Sum-rule bounds on the polarizability of chloramine

Chloramine, NH₂Cl, has the mirror plane yz, with z pointing from N to Cl and the NH₂ bisector tilted by ω from −z towards +y. It has N–H = 1.02 Å, N–Cl = 1.77 Å, ∠HNH = 105° and ω = 67°. Ĥ is the Coulomb Hamiltonian of 8 electrons (18 more are frozen) in 8 orbitals: 8a′² 9a′² 3a″² 10a′² of Hartree–Fock (RHF) in aug-cc-pVDZ, and the 4 virtual combinations spanning their coupled response to an electric field along y. Its rounded integrals define a finite-basis problem, not the continuum one. Energies are in Eh, with totals counted from E(RHF) = −515.082 Eh. The Fock levels are 8a′ −0.604 (49% on N), 9a′ −0.532 (53% on Cl), 3a″ −0.457 (94% on Cl), 10a′ −0.414 (60% on Cl), v₁ 0.236, v₂ 0.343, v₃ 0.411 and v₄ 0.482. Percentages are uncertified weights of orbitals on sets of like atoms and, below, of vectors in excitations i → a of the RHF determinant (only the largest are listed).

ψ is the lowest of 924 ¹A′ states (in Cs). An excited state n, at ω above it, has strength s = |⟨n|Y|ψ⟩|², where Y sums the electrons' coordinates. Bound α_yy = 2Σs/ω in atomic units, from the sums m_k = Σsωᵏ, which are expectation values in ψ, and a sharp floor under ω. Bounds are rounded outwards. Widths are taken from the printed bounds; other table entries, intermediate steps and diagnostics use unrounded values.

Y takes ψ into 923 excited ¹A′ states, as 25% 10a′ → v₂, 21% 3a″ → v₄ and 17% 9a′ → v₁. The lowest (95% 10a′ → v₁) has ω ≥ Δ = 0.390. Both ψ and Δ come from an untimed diagonalization, and are then verified. The sums are m₀ = 5.70488, m₁ = 3.66479, m₂ = 2.42392 and m₃ = 1.64851. Putting every ω at Δ gives Unsöld's α_yy ≤ 2m₀/Δ = 11.410/0.390 ≈ 29.3. The mean is a₁ = m₁/m₀ = 0.64240, so by convexity α_yy ≥ 11.410/0.64240 ≈ 17.76. With the variance b₁² = m₂/m₀ − a₁² ≈ 0.01221, the worst case is a 2×2 matrix with elements a₁, b₁ and a* that has one level at Δ. That needs a* = 0.390 + 0.01221/(0.64240 − 0.390) ≈ 0.4384, so α_yy ≤ 11.410/(0.64240 − 0.01221/0.4384) ≈ 18.57. From m₃ the true element is a₂ ≈ 0.6693, and 11.410/(0.64240 − 0.01221/0.6693) ≈ 18.280 is a lower bound again. In general the sums through m_2k fix k Lanczos steps, and α_yy = 2m₀/(a₁ − b₁²/(a₂ − b₂²/…)). As the derivatives of 1/ω alternate in sign, this is too low when cut off after a_k (Gauss), and too high when closed by the a* that puts a pole at Δ (Radau):
k | a_k | b_k | a* | α_yy ≥ | ≤ | width/middle
1 | 0.6424 | 0.1105 | 0.4384 | 17.76 | 18.57 | 4.5%
2 | 0.6693 | 0.2615 | 0.6862 | 18.280 | 18.375 | 0.52%
3 | 1.677 | 0.4999 | 0.6422 | 18.315 | 18.327 | 0.065%
4 | 1.609 | 0.5515 | 0.7046 | 18.3190 | 18.3207 | 0.0093%

The 4 steps take 3 ms. At k = 2, Gauss puts the rounded strengths 3.198 at 0.545 and 2.507 at 0.767, and Radau 0.555 at 0.390, 4.809 at 0.649 and 0.341 at 0.959. The uncertified spectrum's main lines are 1.71 at 0.497 (53% 10a′ → v₂), 1.32 at 0.713 (74% 9a′ → v₃) and 1.03 at 0.770 (90% 8a′ → v₃). Radau's pole at Δ gives 15% of its bound, but the real level only 0.026% of α_yy. The upper side has 58% of the unrounded slack. The oscillator strengths sum to 2m₁ = 7.33, against 8 active electrons.

For comparison, coupled Hartree–Fock with all electrons and all of aug-cc-pVDZ gives α_yy = 20.6 (uncertified). At a frequency ν < 0.390, 2/ω becomes 1/(ω − ν) + 1/(ω + ν). At k = 4, the ν² coefficient of α_yy lies in [51.92, 52.05], and α_yy(ν) in:
ν | k = 1 | k = 2 | k = 4
0.12 | [18.4, 19.5] | [19.04, 19.21] | [19.1027, 19.1069]
0.23 | [20.3, 22.9] | [21.47, 22.07] | [21.632, 21.659]
0.35 | [25.2, 42.9] | [28.2, 36.4] | [29.08, 29.85]

Changing N–Cl from 1.77 Å, with new orbitals:
N–Cl | Δ | m₀ | a₁ | b₁ | α_yy at k = 1 | at k = 4
1.50 Å | 0.352 | 5.466 | 0.6411 | 0.117 | [17.05, 18.03] | [17.6819, 17.6849]
2.10 Å | 0.418 | 5.893 | 0.6278 | 0.107 | [18.77, 19.54] | [19.3766, 19.3779]
2.40 Å | 0.416 | 5.908 | 0.6010 | 0.107 | [19.66, 20.48] | [20.3510, 20.3527]
2.80 Å | 0.372 | 5.780 | 0.5649 | 0.120 | [20.4, 21.8] | [21.4964, 21.5017]

So α_yy rises at each step from 1.50 Å to 2.80 Å.